Temple and Lehmann bounds for a linear potential with an exponential centre in the s wave

In the continuum in three dimensions, H = −∇² + V(r) (ħ = 1, mass ½), with V(r) = r − 10e^(−r). Bound the lowest level E with ℓ = 0, using N-term polynomials in r times r e^(−1.5r) or in r² times r e^(−0.7r²) as reduced radial functions. Errors are relative to the kinetic energy.

Bounds are rounded outwards (lower ones down, upper ones up), and Temple's parameter ρ is rounded down. Errors and the gap come from the printed numbers.

Temple's bound, E ≥ ⟨H⟩ − σ²/(ρ − ⟨H⟩) with σ² = ⟨H²⟩ − ⟨H⟩², follows from (H − E)(H − ρ) ≥ 0. It needs a ρ above ⟨H⟩ and no higher than the rest of this sector's spectrum. Interval arithmetic shows V ≥ 3.106 − 0.04009984/sinh²(0.64r) − 9.49272576 sech²(0.64r). That Pöschl–Teller potential, a constant plus α²s(s − 1)/sinh²(αr) − α²b(b + 1) sech²(αr) with α = 0.64, s = 0.89 and b = 4.34, adds −α²(b − s − 2n)² to that constant for n nodes. It therefore has its second level at 3.106 − (0.64·1.45)² ≈ 2.245, so take ρ = 2.2. For reference, node counting gives −1.1708393 < E < −1.1708392, with a kinetic energy near 2.12. The tables give the N-term Ritz upper bound, that state's variance and Temple bound, and Lehmann's lower bound. Brackets give errors from the middle of the node count's interval.

For u = r e^(−1.5r), Hu/u = 3/r − 2.25 + r − 10e^(−r). ⟨1/r⟩ = 3/2 = 1.5, ⟨r⟩ = 1 and ⟨e^(−r)⟩ = 27/64 = 0.421875, so ⟨H⟩ ≈ −0.968750. The square is 9/r² − 13.5/r + 11.0625 − 4.5r + r² − 60e^(−r)/r + 45e^(−r) − 20r e^(−r) + 100e^(−2r), so ⟨H²⟩ ≈ 40.5000 − 20.2500 + 11.0625 − 4.5000 + 1.3333 − 50.6250 + 18.9844 − 6.3281 + 21.6000 ≈ 11.7771 and σ² ≈ 10.8386. Temple subtracts 10.8386/3.16875 ≈ 3.420.
With u normalized and ru added, the matrices of 1, H and H² are S ≈ [[1, 1], [1, 1.33333]], H ≈ [[−0.96875, −1.08073], [−1.08073, 0.0581597]] and G ≈ [[11.7771, −5.43887], [−5.43887, 8.79682]]. From the unrounded entries, Ritz's equation is λ² − 2.78385λ − 3.67295 ≈ 0. Lehmann's bound, the best Temple bound in the span, is the root below ρ of det(G − ρH − λ(H − ρS)), here λ² − 52.9779λ − 67.2918 ≈ 0.
N | Ritz | its σ² | its Temple bound | Lehmann
1 | −0.968 (9.6%) | 10.84 | −4.39 (152%) | −4.39 (152%)
2 | −0.97 (9.5%) | 8.52 | −3.66 (117%) | −1.242 (3.4%)
3 | −1.128 (2.0%) | 1.14 | −1.48 (15%) | −1.197 (1.2%)
4 | −1.16786 (0.14%) | 0.0545 | −1.185 (0.67%) | −1.1795 (0.41%)
6 | −1.17016 (0.032%) | 0.116 | −1.205 (1.6%) | −1.1759 (0.24%)
8 | −1.170785 (0.0026%) | 0.00590 | −1.1726 (0.083%) | −1.17110 (0.012%)
At N = 8 (50 ms), the Ritz state's innermost 1% of probability carries 82% of σ², and its outermost 1% carries 5%. The node count's ρ = 2.5 would take Lehmann's bound to −1.17107 (0.011%).

For u = r e^(−0.7r²), Hu/u = 4.2 + r − 1.96r² − 10e^(−r). ⟨r⟩ = 2√35/(7√π) ≈ 0.953654, ⟨r²⟩ = 15/14 ≈ 1.07143 and ⟨e^(−r)⟩ ≈ 0.415692, so ⟨H⟩ ≈ −1.10327. The square is 17.64 + 8.4r − 15.464r² − 3.92r³ + 3.8416r⁴ − 84e^(−r) − 20r e^(−r) + 39.2r²e^(−r) + 100e^(−2r), so ⟨H²⟩ ≈ 17.6400 + 8.0107 − 16.5686 − 5.3405 + 7.3500 − 34.9181 − 6.7089 + 12.7628 + 19.7265 ≈ 1.9539 and σ² ≈ 0.7367. Temple subtracts 0.7367/3.303 ≈ 0.2230.
Adding r²u gives S ≈ [[1, 1.07143], [1.07143, 1.91327]], H ≈ [[−1.10327, −1.14346], [−1.14346, 1.34798]] and G ≈ [[1.95393, 2.44662], [2.44662, 13.2733]]. From the unrounded entries, Ritz's equation is λ² − 2.20488λ − 3.65172 ≈ 0. Lehmann's is λ² − 4.22520λ − 7.32656 ≈ 0.
N | Ritz | its σ² | its Temple bound | Lehmann
1 | −1.103 (3.2%) | 0.737 | −1.33 (7.5%) | −1.33 (7.5%)
2 | −1.103 (3.2%) | 0.729 | −1.33 (7.5%) | −1.33 (7.5%)
3 | −1.1621 (0.41%) | 0.207 | −1.224 (2.5%) | −1.217 (2.2%)
4 | −1.1640 (0.32%) | 0.166 | −1.214 (2.0%) | −1.210 (1.8%)
6 | −1.1693 (0.073%) | 0.0609 | −1.188 (0.81%) | −1.187 (0.76%)
8 | −1.17031 (0.025%) | 0.0292 | −1.1790 (0.38%) | −1.1786 (0.37%)
At N = 8 (1.6 s), the Ritz state's innermost 1% of probability carries 37% of σ², and its outermost 1% carries 7%.

With ρ = 2.2, the tables give at best −1.17110 ≤ E ≤ −1.170785, a gap of 0.015%.